13 strictly correlated electrons in a dome-shaped cloud

In continuous three-dimensional space, 13 electrons have a density ρ ∝ √(1 − r²/4) for r < 2. Pairs at distance d repel with w = exp(−d/2)/d. V is the least mean repulsion of any plan, a joint distribution of the 13 positions with density ρ.

Bounds on V are rounded outwards (lower ones down, upper ones up), and percentages come from the printed numbers unless stated otherwise.

A first bound uses only ∫r²ρ = 13·2 = 26. As Σ_{i<j} d² = 13Σ|r_i|² − |Σr_i|², the mean d² of the 78 pairs is at most (1/6)·26 ≈ 4.33, and since w is falling and convex in d², V is at least 78 times w at that d²: V ≥ 13.2.

Upper bounds. The mean number N(r) within r is 1, 2, … at r = 0.723, 0.919, 1.06, 1.18, 1.28, 1.37, 1.46, 1.54, 1.62, 1.70, 1.78, 1.86. Cut ρ into 2600 thin shells of equal weight, deal them into 200 equally likely configurations, optimize each one's angles and rotate it at random. Placing electrons at N(r) = t, 1 + t, 2 + t, … for 0 < t < 1 gives V ≤ 17.677, the zigzag t, 2 − t, 2 + t, 4 − t, 4 + t, … gives 17.638, and annealing the deal gives 17.623 (29 s).

Lower bounds. Suppose w ≥ g = u(r) + u(r′) + Σ_{l≤L} K_l(r, r′) P_l(cos θ) at all radii and mutual angles θ, where each kernel K_l is positive semidefinite. Summed over all pairs and self-pairs, its term is a sum of squared multipole moments, which average at least those of ρ (zero for l > 0). So V ≥ 12∫ρu + ½∬ρρK₀ − ½Σ∫ρK_l(r, r). A semidefinite program finds g in 20 radial splines, and interval arithmetic checks it everywhere, lowering it slightly where needed. Gaps to the best plan are relative to its repulsion:
L | unknowns | V ≥ | gap | time | g at r = r′ = 1.4
0 | 210 | 8.538 | 52% | 5 s | 0.088
1 | 420 | 15.073 | 14% | 5 s | 0.187 + 0.160 cos θ
2 | 630 | 16.761 | 4.9% | 5 s | 0.226 + 0.224 cos θ + 0.086 P₂
3 | 840 | 17.471 | 0.86% | 8 s | 0.254 + 0.274 cos θ + 0.146 P₂ + 0.052 P₃
4 | 1050 | 17.580 | 0.24% | 10 s | 0.266 + 0.300 cos θ + 0.180 P₂ + 0.079 P₃ + 0.020 P₄
6 | 1470 | no gain | 0.24% | 13 s | 0.267 + 0.300 cos θ + 0.180 P₂ + 0.079 P₃ + 0.020 P₄
Terms of g under 0.0005 in size are left out.

So 17.580 ≤ V ≤ 17.623. What follows is uncertified. In the best plan, multipole fluctuations account for 2% of the unrounded gap (l = 0), 4% (l = 1), 19% (l = 2), 4% (l = 3) and 8% (l = 4). The rest is any other l, w − g on the plan's pairs, and discretization.

The bound's derivative approximates the Kantorovich potential v = δV/δρ; a trap −v would balance the repulsion. The last three columns are averages over the best plan, for an electron at r and for the count within r:
r | N(r) | ρ | v − v(1.9) | outward force | distance to nearest neighbour | count's variance
0.42 | 0.20 | 0.64 | 2.56 | 0.84 | 1.3 | 0.2
0.61 | 0.61 | 0.63 | 2.36 | 1.3 | 1.3 | 0.2
0.9 | 1.88 | 0.59 | 1.92 | 1.8 | 1.2 | 0.7
1.1 | 3.32 | 0.55 | 1.54 | 2.0 | 1.3 | 0.6
1.2 | 4.21 | 0.53 | 1.34 | 2.0 | 1.3 | 2.1
1.4 | 6.33 | 0.47 | 0.929 | 2.0 | 1.3 | 0.5
1.5 | 7.53 | 0.44 | 0.729 | 2.0 | 1.4 | 1.5
1.6 | 8.79 | 0.40 | 0.534 | 1.9 | 1.3 | 2.4
1.7 | 10.06 | 0.35 | 0.347 | 1.8 | 1.3 | 1.4
1.8 | 11.28 | 0.29 | 0.170 | 1.7 | 1.5 | 1.4
1.9 | 12.35 | 0.21 | 0 | 1.6 | 1.4 | 0.9

How closely the rounded series for g follow w at r = r′ = 1.4:
θ | w | L = 1 | L = 2 | L = 4
15° | 2.279 | 0.342 | 0.520 | 0.795
30° | 0.960 | 0.326 | 0.474 | 0.664
45° | 0.546 | 0.300 | 0.406 | 0.501
60° | 0.355 | 0.267 | 0.327 | 0.353
75° | 0.250 | 0.228 | 0.250 | 0.247
90° | 0.188 | 0.187 | 0.183 | 0.184
105° | 0.148 | 0.146 | 0.134 | 0.147
120° | 0.123 | 0.107 | 0.103 | 0.122
150° | 0.096 | 0.048 | 0.086 | 0.094
180° | 0.088 | 0.027 | 0.088 | 0.087

Each program's dual is a relaxed pair distribution. In any plan 13 + 2⟨Σ_{i<j} P_l(cos θ)⟩ is a mean square, but these distributions need to keep it nonnegative only for l ≤ L:
l | L = 1 | L = 2 | L = 4 | plan
1 | 0.2 | 0.2 | 0.05 | 0.1
2 | −61 | 0.7 | 1.3 | 1.1
3 | 31 | −54 | 0.4 | 0.7
4 | 63 | 73 | 0.9 | 0.9
5 | −7 | 6 | 9 | 10
6 | −22 | 44 | 47 | 43